Local energies for two electrons on a graph of six sites and six bonds

The bonds ⟨ij⟩ are 1–2, 1–3, 2–4, 3–5, 4–5, 4–6. An up and a down electron hop with amplitude −t, and have energy U on the same site and V on bonded sites. Enclose the lowest eigenvalue E₀ for
  (a) t = 1 on 2–4, 4–5 and 3 elsewhere; U = −2; V = −4
  (b) t = 2; U = −8; V = −1

Bounds are rounded outwards (lower ones down, upper ones up). Percentages come from the rounded numbers as printed.

(a) Let ψ depend on the particles' sites, in the order named. No off-diagonal element is positive, so by Perron–Frobenius some ground state is nonnegative and has every symmetry. Up to the site permutation (1 3)(2 5), and exchanging the electrons, the amplitudes (with their weights) are ψ₁ on [1,1] (2), ψ₂ on [1,2] (4), ψ₃ on [1,3] (2), ψ₄ on [1,4] (4), ψ₅ on [1,5] (4), ψ₆ on [1,6] (4), ψ₇ on [2,2] (2), ψ₈ on [2,4] (4), ψ₉ on [2,5] (2), ψ₁₀ on [2,6] (4), ψ₁₁ on [4,4] (1), ψ₁₂ on [4,6] (2), ψ₁₃ on [6,6] (1). The weight w counts the configurations that share an amplitude. H is symmetric for the squared norm Σ wψ², and ⟨H⟩ = Σ wψ(Hψ)/Σ wψ². On the amplitudes, H acts as
  (Hψ)₁ = −2ψ₁ − 6ψ₂ − 6ψ₃
  (Hψ)₂ = −3ψ₁ − 4ψ₂ − ψ₄ − 3ψ₅ − 3ψ₇
  (Hψ)₃ = −6ψ₁ − 4ψ₃ − 6ψ₅
  (Hψ)₄ = −ψ₂ − 3ψ₄ − ψ₅ − 3ψ₆ − 3ψ₈
  (Hψ)₅ = −3ψ₂ − 3ψ₃ − ψ₄ − 3ψ₉
  (Hψ)₆ = −3ψ₄ − 3ψ₆ − 3ψ₁₀
  (Hψ)₇ = −6ψ₂ − 2ψ₇ − 2ψ₈
  (Hψ)₈ = −3ψ₄ − ψ₇ − 4ψ₈ − ψ₉ − 3ψ₁₀ − ψ₁₁
  (Hψ)₉ = −6ψ₅ − 2ψ₈
  (Hψ)₁₀ = −3ψ₆ − 3ψ₈ − ψ₁₂
  (Hψ)₁₁ = −4ψ₈ − 2ψ₁₁ − 6ψ₁₂
  (Hψ)₁₂ = −2ψ₁₀ − 3ψ₁₁ − 4ψ₁₂ − 3ψ₁₃
  (Hψ)₁₃ = −6ψ₁₂ − 2ψ₁₃
The row sums are −14, −14, −16, −11, −10, −9, −10, −13, −8, −7, −12, −12, −8, so E₀ ≥ −16 (Gershgorin).

For any positive ψ, the lowest level is a weighted average of the entry-by-entry ratios Hψ/ψ, as the overlap of ψ with that nonnegative ground state shows. So the least ratio is a lower bound (Barta), while ⟨H⟩ is an upper bound. ψ = (6, 4, 6, 2, 3, 1, 3, 2, 2, 1, 2, 2, 2) gives Hψ = (−72, −54, −78, −22, −38, −12, −34, −24, −22, −11, −24, −22, −16), with ratios of about −12, −13.5, −13, −11, −12.67, −12, −11.33, −12, −11, −11, −12, −11, −8. The least gives E₀ ≥ −27/2 = −13.5, and ⟨H⟩ = (−864 − 864 − 936 − 176 − 456 − 48 − 204 − 192 − 88 − 44 − 48 − 88 − 32)/(72 + 64 + 72 + 16 + 36 + 4 + 18 + 16 + 8 + 4 + 4 + 8 + 4) = −2020/163 ≤ −12.3926.

ψ = (19, 14, 20, 5, 10, 3, 9, 5, 6, 3, 4, 3, 2) gives Hψ = (−242, −175, −254, −63, −125, −33, −112, −63, −70, −27, −46, −36, −22), with ratios of about −12.74, −12.5, −12.7, −12.6, −12.5, −11, −12.44, −12.6, −11.67, −9, −11.5, −12, −11. The least gives E₀ ≥ −242/19 ≥ −12.7369, and ⟨H⟩ = (−9196 − 9800 − 10160 − 1260 − 5000 − 396 − 2016 − 1260 − 840 − 324 − 184 − 216 − 44)/(722 + 784 + 800 + 100 + 400 + 36 + 162 + 100 + 72 + 36 + 16 + 18 + 4) ≤ −12.5218.

Hence −12.7369 ≤ E₀ ≤ −12.5218, a gap of 2.5% of the trial energy's depth below the best unsymmetrized configuration (at −4). Numerically (uncertified) E₀ ≈ −12.5582, so the lower bound has 83% of the slack.

(b) Now
  (Hψ)₁ = −8ψ₁ − 4ψ₂ − 4ψ₃
  (Hψ)₂ = −2ψ₁ − ψ₂ − 2ψ₄ − 2ψ₅ − 2ψ₇
  (Hψ)₃ = −4ψ₁ − ψ₃ − 4ψ₅
  (Hψ)₄ = −2ψ₂ − 2ψ₄ − 2ψ₅ − 2ψ₆ − 2ψ₈
  (Hψ)₅ = −2ψ₂ − 2ψ₃ − 2ψ₄ − 2ψ₉
  (Hψ)₆ = −2ψ₄ − 2ψ₆ − 2ψ₁₀
  (Hψ)₇ = −4ψ₂ − 8ψ₇ − 4ψ₈
  (Hψ)₈ = −2ψ₄ − 2ψ₇ − ψ₈ − 2ψ₉ − 2ψ₁₀ − 2ψ₁₁
  (Hψ)₉ = −4ψ₅ − 4ψ₈
  (Hψ)₁₀ = −2ψ₆ − 2ψ₈ − 2ψ₁₂
  (Hψ)₁₁ = −8ψ₈ − 8ψ₁₁ − 4ψ₁₂
  (Hψ)₁₂ = −4ψ₁₀ − 2ψ₁₁ − ψ₁₂ − 2ψ₁₃
  (Hψ)₁₃ = −4ψ₁₂ − 8ψ₁₃
The row sums are −16, −9, −9, −10, −8, −6, −16, −11, −8, −6, −20, −9, −12, so E₀ ≥ −20.

ψ = (3, 2, 2, 2, 2, 1, 4, 3, 2, 1, 6, 2, 2) gives Hψ = (−40, −24, −22, −20, −16, −8, −52, −33, −20, −12, −80, −22, −24), with ratios of about −13.33, −12, −11, −10, −8, −8, −13, −11, −10, −12, −13.33, −11, −12. The least gives E₀ ≥ −40/3 ≥ −13.3334, and ⟨H⟩ = (−240 − 192 − 88 − 160 − 128 − 32 − 416 − 396 − 80 − 48 − 480 − 88 − 48)/(18 + 16 + 8 + 16 + 16 + 4 + 32 + 36 + 8 + 4 + 36 + 8 + 4) = −1198/103 ≤ −11.6310.

ψ = (10, 5, 5, 3, 3, 1, 10, 6, 3, 2, 16, 5, 5) gives Hψ = (−120, −57, −57, −36, −32, −12, −124, −74, −36, −24, −196, −55, −60), with ratios of about −12, −11.4, −11.4, −12, −10.67, −12, −12.4, −12.33, −12, −12, −12.25, −11, −12. The least gives E₀ ≥ −62/5 = −12.4, and ⟨H⟩ = (−2400 − 1140 − 570 − 432 − 384 − 48 − 2480 − 1776 − 216 − 192 − 3136 − 550 − 300)/(200 + 100 + 50 + 36 + 36 + 4 + 200 + 144 + 18 + 16 + 256 + 50 + 25) ≤ −12.0035.

Hence −12.4 ≤ E₀ ≤ −12.0035, a gap of 9.9% of the trial energy's depth below the best unsymmetrized configuration (at −8). Numerically E₀ ≈ −12.0463, so the lower bound has 89% of the slack.